Stretching zero-point energy of fluoroallene

Consider the 6 bonds of fluoroallene (SMILES C=C=CF), leaving out all other motion: 1 is C–F (1.345 Å, a = 2.12 Å⁻¹); 2 is C–C (1.310 Å, a = 1.86 Å⁻¹); 3 is C–C (1.309 Å, a = 1.86 Å⁻¹); 4 is C–H (1.095 Å, a = 1.92 Å⁻¹); 5 and 6 are C–H (1.097 Å, a = 1.94 Å⁻¹). With Δrᵢ a bond's extension and aᵢ its Morse parameter, let xᵢ = aᵢΔrᵢ ∈ ℝ, pᵢ = −i∂/∂xᵢ and yᵢ = 1 − exp(−xᵢ). Wilson's kinetic matrix and B3LYP/def2-SVP force constants, rounded and without couplings under 0.4%, give symmetric matrices g and f. In cm⁻¹, H = p·gp + y·fy, with

p·gp = 10.3p₁² + 9.72(p₂² + p₃²) + 66.8p₄² + 68.2(p₅² + p₆²) − 6.1p₁p₂ − 4.5p₁p₄ − 9.7p₂p₃ − 5.6p₂p₄ − 5.3(p₃p₅ + p₃p₆) − 4.8p₅p₆,
y·fy = 36100y₁² + 78500y₂² + 78400y₃² + 38100y₄² + 36500(y₅² + y₆²) + 8800y₁y₂ + 2700y₁y₄ + 3100y₂y₃ + 1900y₂y₄ − 620(y₂y₅ + y₂y₆) − 500y₃y₄ + 2200(y₃y₅ + y₃y₆) + 440y₅y₆.

Bound its lowest eigenvalue E. All claims are about this model, not about experiment.

Bounds, including any figure marked "at least", are rounded outwards (lower ones down, upper ones up); within lower bounds, ε and d·η/2 are rounded up, and the bonds' energies down. The percentages below come from the printed numbers.

Uncoupled, each bond would be a Morse oscillator with energy √(gᵢᵢfᵢᵢ) − gᵢᵢ/4, in all 607.204 + 871.080 + 870.524 + 1578.631 + 2·1560.702 = 7048.843. Since |2gᵢⱼpᵢpⱼ| ≤ ε(gᵢᵢpᵢ² + gⱼⱼpⱼ²) for ε = |gᵢⱼ|/√(gᵢᵢgⱼⱼ), and likewise for f, paying for the cross terms leaves the shares (0.609, 0.086, 0.295, 0.804, 0.861, 0.861) of the gᵢᵢ and (0.88, 0.867, 0.933, 0.94, 0.966, 0.966) of the fᵢᵢ. So E ≥ 444.82 + 238.31 + 457.25 + 1373.46 + 2·1424.21 = 5362.26, and with one quantum in bond 2 the next level is at least 5837.63.

Completing a square with any vector field F(x) gives p·gp ≥ div F − F·g⁻¹F. Take F = N(y − η) for a matrix N with diagonal d, so that div F = Σdᵢ(1 − yᵢ), and put η = f⁻¹d/2. What remains is a quadratic form, and

E ≥ tr N − d·η/2 whenever f − Nᵀg⁻¹N ⪰ 0.

For N = diag(438.7, 426.2, 469.3, 1463, 1473.9, 1473.9) that matrix has the pivots 14300, 47300, 38000, 2960, 2760, 3.98, and E ≥ 5745 − 45.57. The choice N = √(gf) makes the matrix vanish. Its trace is half the sum of the harmonic frequencies 1020.7, 1350.8, 2101.3, 3113.9, 3192.9, 3200.9, which before their rounding is at least 6990.21. It has d = (588.89, 824.00, 833.30, 1592.52, 1575.76, 1575.76) and η = (0.00681, 0.00469, 0.00469, 0.0206, 0.0214, 0.0214), whose unrounded values give d·η/2 ≤ 55.93.

From above, take the product of exp(−bᵢ(1 − mᵢ)xᵢ + bᵢyᵢ), with b = (59.2, 89.87, 89.81, 23.88, 23.13, 23.13) and means ⟨y⟩ = m = (0.00707, 0.00499, 0.00493, 0.0206, 0.0214, 0.0214). Its energy is 3496.51 (kinetic) + 3497.20 (variances) + 56.72 (m·fm). Ritz's method multiplies it by polynomials in y. Each distance below is to the best opposite bound, 6934.28 or 6934.62, relative to the anharmonic correction 55.93.

method | bound | distance | time
N diagonal | ≥ 5699.43 | 2210% | 30 ms
N on bonds that meet (20 entries) | ≥ 6888.4 | 83% | 20 ms
N full (36 entries) | ≥ 6934.28 | 0.61% | 10 ms
degree 0 (1 function) | ≤ 7050.5 | 208% | 40 ms
degree 2 (28 functions) | ≤ 6944.0 | 17% | 40 ms
degree 4 (210 functions) | ≤ 6935.5 | 2.2% | 70 ms
degree 6 (924 functions) | ≤ 6934.69 | 0.73% | 100 ms
degree 8 (3003 functions) | ≤ 6934.62 | 0.61% | 200 ms

Temple's inequality cannot start, since 5837.63 is 1100 below the trial energy. So 6934.28 ≤ E ≤ 6934.62 for fluoroallene, and the uncoupled value is too high by at least 110.

Forcing some entries of N to zero, and maximizing its trace again, shows what the 5 kinds of pair with the largest |NᵢⱼNⱼᵢ| are worth; the loss is the fall in the lower bound. Couplings are relative to the geometric mean of the diagonal, and the correlation of the y's is the Ritz state's.

pairs | bonds | in g | in f | correlation | loss
(2,3) | C–C, C–C | −0.499 | 0.020 | −0.283 | 430
(1,2) | C–F, C–C | −0.305 | 0.083 | −0.205 | 160
(2,4) | C–C, C–H | −0.110 | 0.017 | −0.062 | 74
(3,5) (3,6) | C–C, C–H | −0.103 | 0.021 | −0.062 | 110
(1,3) | C–F, C–C | 0 | 0 | −0.021 | 30

For other masses, recalculate the full N, and the Ritz value at degree 8 with b and m adapted to the new g. A deuteron on bond 4 makes g₄₄ = 35.99 and 6511.61 ≤ E ≤ 6511.96. A deuteron on bond 5 makes g₅₅ = 36.75 and 6519.37 ≤ E ≤ 6519.71. In this model deuterium therefore prefers bond 4 (C–H), by at least 7.4 cm⁻¹.

Gaps and ratios use the printed bounds unless stated. Intermediate decimals and uncertified values are each rounded from full precision. The final lower bound is that of the full N, kept to eight decimals.